The total spin of the ground state of a Heisenberg magnet on a graph of six sites and seven bonds

Site i has spin sᵢ and spin vector Sᵢ (ħ = 1). How large can the total spin of a ground state be, and how much does a larger spin cost?
  (a) H = S₁·S₂ + S₂·S₃ + S₃·S₄ + S₃·S₅ + S₄·S₅ + S₄·S₆ + S₅·S₆, with all spins 1
  (b) H = S₁·S₂ + S₂·S₃ + S₃·S₄ + S₃·S₅ + S₄·S₅ + S₄·S₆ + S₅·S₆, with spin 5/2 on sites 1, 2 and 6; 1/2 on sites 3, 4 and 5

Bounds are rounded outwards (lower ones down, upper ones up). Percentages come from the rounded numbers as printed.

(a) First take the state with
  S₄ + S₅ (spin 2) and S₃ + S₆ (spin 2) coupled to spin 0, with scalar product −6
  the singlet S₁·S₂ = −2
In a group of sites at its largest spin p, Sᵢ acts as sᵢ/p times the group's spin, and an inner bond gives sᵢsⱼ. A bond between separate factors of the state gives ⟨Sᵢᶻ⟩⟨Sⱼᶻ⟩. This gives ⟨H⟩ = −2 − 3/2 − 3/2 + 1 − 3/2 − 3/2 = −7.

Over all pairs of a group with total spin S, Σ Sᵢ·Sⱼ = [S(S+1) − Σ sᵢ(sᵢ+1)]/2. Two groups of sites whose spins add up to p and q have, at total spin S, a scalar product of at least [S(S+1) − p(p+1) − q(q+1)]/2. When a block's field μ equals one of its allowed values of S, S(S+1)/2 − μS is least there. A multiplet of spin 3 or more has a member with Σᵢ Sᵢᶻ ≥ 3. On it, write H as the sum of the left sides in
  (2/3)(−S₁ᶻ) ≥ −2/3
  (2/3)[S₁·S₂ − 2(S₁ + S₂)ᶻ] ≥ (2/3)[(6 − 2·2)/2 − 4] = −2
  (2/3)[S₂·S₃ − (S₂ + S₃)ᶻ] ≥ (2/3)[(2 − 2·2)/2 − 1] = −4/3
  (1/3)[S₄·S₆ − 2(S₄ + S₆)ᶻ] ≥ (1/3)[(6 − 2·2)/2 − 4] = −1
  (1/3)[S₅·S₆ − 2(S₅ + S₆)ᶻ] ≥ −1
  (1/3)[S₂·(S₁ + S₃) − 2(S₁ + S₂ + S₃)ᶻ] ≥ (1/3)[(6 − 2 − 6)/2 − 4] = −5/3
  (1/3)[(S₃ + S₆)·(S₄ + S₅) − 2(S₃ + S₄ + S₅ + S₆)ᶻ] ≥ (1/3)[(6 − 2·6)/2 − 4] = −7/3
  (2/3)[S₃·S₄ + S₃·S₅ + S₄·S₅ − (S₃ + S₄ + S₅)ᶻ] ≥ (2/3)[(2 − 3·2)/2 − 1] = −2
  (1/3)[S₄·S₅ + S₄·S₆ + S₅·S₆ − 2(S₄ + S₅ + S₆)ᶻ] ≥ (1/3)[(6 − 3·2)/2 − 4] = −4/3
  (8/3)Σᵢ Sᵢᶻ ≥ 8
The shared terms add up: −2/3 − (2/3)·2 − (1/3)·2 + 8/3 = 0 for S₁ᶻ; 2/3 + 1/3 = 1 for S₁·S₂, S₂·S₃, S₄·S₅; −(2/3)·2 − 2/3 − (1/3)·2 + 8/3 = 0 for S₂ᶻ; −2/3 − (1/3)·2 − (1/3)·2 − 2/3 + 8/3 = 0 for S₃ᶻ; 1/3 + 1/3 + 1/3 = 1 for S₄·S₆, S₅·S₆; −(1/3)·2 − (1/3)·2 − 2/3 − (1/3)·2 + 8/3 = 0 for S₄ᶻ, S₅ᶻ; −(1/3)·2 − (1/3)·2 − (1/3)·2 − (1/3)·2 + 8/3 = 0 for S₆ᶻ; 1/3 + 2/3 = 1 for S₃·S₄, S₃·S₅. So its energy is at least −16/3 ≥ −5.3334.

Every ground state therefore has spin at most 2, and reaching spin 3 costs at least −16/3 + 7 = 5/3 ≥ 1.6666. Numerically (uncertified) the two energies are −7.572 and −3.780, so that is 44% of the true cost.

(b) First take the state with
  S₁ + S₃ (spin 3) and S₂ coupled to spin 1/2 up, with scalar product −10 and ⟨S₁ᶻ⟩ = 10/9, ⟨S₂ᶻ⟩ = −5/6, ⟨S₃ᶻ⟩ = 2/9
  S₆ and S₄ + S₅ (spin 1) coupled to spin 3/2 up, with scalar product −7/2 and ⟨S₄ᶻ⟩ = ⟨S₅ᶻ⟩ = −3/10, ⟨S₆ᶻ⟩ = 21/10
The moments follow from a rule: if spins p and q are coupled to total spin S with Sᶻ = S, the first has the mean z component [S(S+1) + p(p+1) − q(q+1)]/(2S + 2). This gives ⟨H⟩ = −25/3 − 5/3 + (2/9)·(−3/10) + (2/9)·(−3/10) + 1/4 − 7/4 − 7/4 = −803/60 ≤ −13.3833.

If the spins of two groups of sites add up to p ≥ q, the scalar product of their spin vectors is at least −q(p + 1). A multiplet of spin 3 or more has a member with Σᵢ Sᵢᶻ ≥ 3. On it, write H as the sum of the left sides in
  S₂·(S₁ + S₃) − (3/2)(S₁ + S₂ + S₃)ᶻ ≥ (15/4 − 35/4 − 12)/2 − 9/4 = −43/4
  (1/5)S₃·(S₄ + S₅) ≥ −(1/5)·(1/2)·2 = −1/5
  (2/5)(S₃ + S₆)·(S₄ + S₅) ≥ −(2/5)·1·4 = −8/5
  (2/5)[S₃·S₄ + S₃·S₅ + S₄·S₅] ≥ (2/5)(3/4 − 3·(3/4))/2 = −3/10
  (3/5)[S₄·S₅ + S₄·S₆ + S₅·S₆ − (5/2)(S₄ + S₅ + S₆)ᶻ] ≥ (3/5)[(35/4 − 2·(3/4) − 35/4)/2 − 25/4] = −21/5
  (3/2)Σᵢ Sᵢᶻ ≥ 9/2
Here −1·(3/2) + 3/2 = 0 for S₂ᶻ, S₁ᶻ, S₃ᶻ; 1/5 + 2/5 + 2/5 = 1 for S₃·S₄, S₃·S₅; 2/5 + 3/5 = 1 for S₄·S₆, S₅·S₆, S₄·S₅; −(3/5)·(5/2) + 3/2 = 0 for S₄ᶻ, S₅ᶻ, S₆ᶻ. So its energy is at least −12.55.

Every ground state therefore has spin at most 2, and reaching spin 3 costs at least −251/20 + 803/60 = 5/6 ≥ 0.8333. Numerically the two energies are −13.537 and −12.087, so that is 57% of the true cost.